Delsarte–Yudin and Cohn–Woo three-point bounds for 15 axes on ℝP⁴ with the Coulomb repulsion 1/r

N = 15 undirected axes in ℝ⁵ act as classical particles. Two at an angle θ have the distance r = sin θ. The energy E sums 1/r over all 105 pairs, and E₀ is its minimum.

Bounds are rounded outwards (lower ones down, upper ones up). The percentages that pairs and triples leave or close come from the printed bounds.

With t = cos²θ, a pair has f(t) = 1/(1 − t)^(1/2). The zonal polynomials of ℝP⁴ are P₁ = (5t − 1)/4, P₂ = (21t² − 14t + 1)/8, P₃ = (429t³ − 495t² + 135t − 5)/64, P₄ = (2431t⁴ − 4004t³ + 2002t² − 308t + 7)/128, … By the addition theorem, each structure factor S_k = 1 + (2/15) Σ_pairs P_k(t) is a sum of squares. For h = Σ c_k P_k,
E = 112.5 c₀ − 7.5 h(1) + Σ_pairs (f − h) + 7.5 Σ_(k≥1) c_k S_k,
so E₀ ≥ 112.5 c₀ − 7.5 h(1) if h ≤ f and c₁, c₂, … ≥ 0.

Where should h touch f? The uniform moments are ⟨t^j⟩ = 1/5, 3/35, … If S₁ to S_m vanished, a particle's 14 partners would have Σ t^j = 15⟨t^j⟩ − 1 = 2, 2/7, … up to j = m. Rule m, the Gauss or Radau quadrature for these sums, puts w partners at each root t of a polynomial. As f's derivatives are nonnegative, its Hermite interpolant there is an h ≤ f. Each has c_k ≥ 0, and proves E₀ ≥ 7.5 Σ w f. The last column is the rule's own 1 + Σ w P_(m+1)(t), which no real configuration can make negative. All entries are calculated from the unrounded t and w.
m | polynomial | t (w) | f(t) | lower bound | S_(m+1)
1 | 7t − 1 | 1/7 (14) | 1.080 | 113.412 | 0
The rule for m = 2 is the same. Rule 1 has S₃ = 2.2, S₄ = 0.26, S₅ = 1.2, S₆ = 1.2, S₇ = 0.61, and nothing negative up to k = 12, so by duality those degrees add nothing.

The tangent at t = 0.15 is, to 5 decimals,
h = 1.08465 + 0.63803(t − 0.15)
= 0.98895 + 0.63803t
= 1.11655 + 0.51042 P₁.
Here f − h = (t − 0.15)² f⁽²⁾(ξ)/2 ≥ 0, h(1) = 1.627 and E₀ ≥ 113.40.

Rule 1 needs equiangular axes with Σ_z (x·z)(z·y) = 3 x·y. Among the 13 triangles on a pair, positive minus negative products of cosines would number 1/√t = 2.6458, so 7.8229 would be positive, which isn't an integer. About one particle, each of its partners would see others at azimuthal cosines 0.274 (×7.823), −0.608 (×5.177), so (from the unrounded values) their structure factors on S³ would start 0, 0, 0, 0, 3.11, 1.56, −0.52, first negative at k = 7.

For three distinct particles x, y, z let u = x·y, v = x·z, p = y·z − uv and q = (1 − u²)(1 − v²). The zonal polynomials of the azimuths about x become Q₀ = 1, Q₁ = p, Q₂ = (4p² − q)/3, Q₃ = 2p³ − pq, Q₄ = (16p⁴ − 12p²q + q²)/5, Q₅ = (16p⁵ − 16p³q + 3pq²)/3, … Averaged over triples, for i, j of the parity of k, M_k[i, j] = 13⟨u^i v^j Q_k⟩ + ⟨u^(i+j) (1 − u²)^k⟩ is positive semidefinite, by the same addition theorem, and the Gram determinant requires q ≥ p². A semidefinite program adds this up to total degree D, and interval arithmetic verifies its bound.
D | moments | nearest shells t (w) with w > 0.06, uncertified | lower bound | seconds
8 | 14 | 0.14 (14) | no gain | 0.1
12 | 33 | 0.14 (14) | no gain | 0.2
16 | 63 | 0.0001 (1), 0.15 (13) | 113.4897 | 2.1
20 | 107 | 0 (1), 0.15 (13) | 113.4898 | 5.0

The best of 1000 numerical descents has, numerically, 2 kinds of site (12 + 3). Its pairs lie at t = 0 (×3), 0.063 (×12), 0.111 (×18), 0.167 (×36), 0.174 (×36), where f = 1.000, 1.033, 1.060, 1.096, 1.100 (at the unrounded t). Its verified energy gives 113.4898 ≤ E₀ ≤ 113.5229. Random positions average 123.70, so the correlation energy (the amount that the upper bound saves) is 10.18. Pairs alone leave 1.1% of the correlation energy. Triples close 0% of that at D = 8, 0% at D = 12, 70.1% at D = 16 and 70.2% at D = 20, leaving 0.33%.

At D = 16 the gain over pairs (uncertified) falls to 60% without M₁. It stays above 95% without any one of q ≥ p², M₀, M₂, M₃, M₄ and M₅. These tests don't cover the other constraints. At D = 20, S₁ to S₃ are 0.00012, 0.055, 2.1 in the relaxed optimum and 9.4×10⁻⁷, 0.074, 2.0 in the trial. On the trial, the certificate's slack comes from penalized triangles (72%), M₇ (15%) and smaller terms (13%). No pair's slack can exceed the gap, so interval bounds on it show that a ground state has every r ≥ 0.6.